Stability against breakup of charges (+2, +1, −1, −2) of masses (1, 1, 1, 1) in a plane

Four point charges move in a continuous plane, with H = Σ pᵢ²/2mᵢ + Σᵢ<ⱼ qᵢqⱼ/rᵢⱼ and ħ = 1. Particles 1 to 4 have charges +2, +1, −1, −2 and masses 1, 1, 1, 1. E is the bottom of the spectrum, at zero total momentum. Labels such as 13 name groups of particles. Is there a bound state, and by how much?

All bounds are rounded outwards (lower ones down, upper ones up), with T and the required −V rounded up. Percentages come from the printed numbers and, except the first trial function's, are rounded down.

By the HVZ theorem the continuum starts at the lowest breakup into two fragments. A trial energy proves binding only against lower bounds on those. A fragment with no attraction counts as 0, and a pair with attraction −g/r and ν = 1/mᵢ + 1/mⱼ has −2g²/ν. Triples are bounded below by a verified local energy (Barta) or by their pairs. Upper bounds come from Gaussians or from their own breakups. Rounded outwards:
13, 24: g = 2, ν = 2, energy −4
14: g = 4, ν = 2, energy −16
23: g = 1, ν = 2, energy −1
123, 234: [−4.0066, −4.0000], not shown to be below its pair 13
124, 134: [−16.0620, −16.0001], at least 6.2×10⁻⁴% below its pair 14

The breakups, up to symmetry, are:
fragments | their charges | energy
14 + 23 | 0, 0 | −17
124 + 3 | +1, −1 | [−16.0620, −16.0001]
13 + 24 | +1, −1 | −8
123 + 4 | +2, −2 | [−4.0066, −4.0000]
12 + 34 | +3, −3 | 0
The lowest is 14 + 23.

A first trial function is exp(−Σ aᵢⱼrᵢⱼ²), with a₁₃ = a₂₄ = 0.011, a₁₄ = 6.3, a₂₃ = 0.39 and the rest zero. Its kinetic energy is Σaν ≈ (2 × 0.011 × 2 + 6.3 × 2 + 0.39 × 2) ≈ 13.42. Each ⟨1/r⟩ is √(2π/Ω), where Ω is the pair's resistance in a network of conductances aᵢⱼ: Ω₁₂ = Ω₃₄ = 46.13, Ω₁₃ = Ω₂₄ = 46.13, Ω₁₄ = 0.1586, Ω₂₃ = 2.528. The potential energy is 4 × 0.3691 − 4 × 0.3691 − 4 × 6.294 − 1.577 ≈ −26.75. The total, about −13.33, is 22% short of −17.0000.

Sums of such Gaussians, symmetrized and with every aᵢⱼ locally optimized as a random search adds terms, under a growing cap on their widths, give in ball arithmetic the upper bounds U. Margins are relative, and rounded down.
Gaussians | U | margin below −17.0000 | seconds
1 | −13.34 | −21.6% | 0.05
3 | −16.56 | −2.59% | 0.3
8 | −16.93 | −0.412% | 0.7
20 | −16.9956 | −0.0259% | 1.6
60 | −17.0617 | 0.362% | 3.4
200 | −17.0661 | 0.388% | 15

U first passes −17.0000 with 60 Gaussians. The system is bound, by at least 0.0661. A separate splitting of H into triples gives E ≥ −17.699, so the binding energy is at most 0.699.

In the last trial state (⟨1/r⟩ is rounded so as to raise the energy, and ⟨r⟩ is uncertified):
pairs | qᵢqⱼ | ⟨1/r⟩ | ⟨r⟩ | ⟨r⟩ of the pair alone
12, 34 | +2 | 1.0286 | 1.93 | –
13, 24 | −2 | 1.1749 | 1.92 | 0.500
14 | −4 | 7.8838 | 0.256 | 0.250
23 | −1 | 2.0112 | 0.979 | 1.00
Its potential energy is thus V ≤ −34.131, and its kinetic energy is found to be T ≤ 7.9180/m₁ + 0.61508/m₂ + 0.61508/m₃ + 7.9180/m₄. For other masses the same state, best dilated, gives E ≤ −V²/(4T). That proves binding if it's below each breakup whose fragments don't have opposite charges, since a 1/r tail binds any that do. For example:
change | T | E ≤ | those breakups ≥ | verdict
m₁ × 0.5 | 24.985 | −11.656 | −11.667 (14 + 23) | undecided
m₁ × 0.9 | 17.946 | −16.228 | −16.158 (14 + 23) | bound
m₁ × 1.1 | 16.347 | −17.815 | −17.762 (14 + 23) | bound
m₁ × 2 | 13.108 | −22.217 | −22.334 (14 + 23) | undecided
m₂ × 0.5 | 17.682 | −16.470 | −16.667 (14 + 23) | undecided
m₂ × 0.9 | 17.135 | −16.996 | −16.948 (14 + 23) | bound
m₂ × 1.1 | 17.011 | −17.120 | −17.048 (14 + 23) | bound
m₂ × 2 | 16.759 | −17.377 | −17.334 (14 + 23) | bound
At the original masses it's enough that −V ≥ 34.067 > √(4 × 17.067 × 17.0000). The repulsions add up to at most 4.115 and can only raise thresholds, so they could all be 1.5% stronger.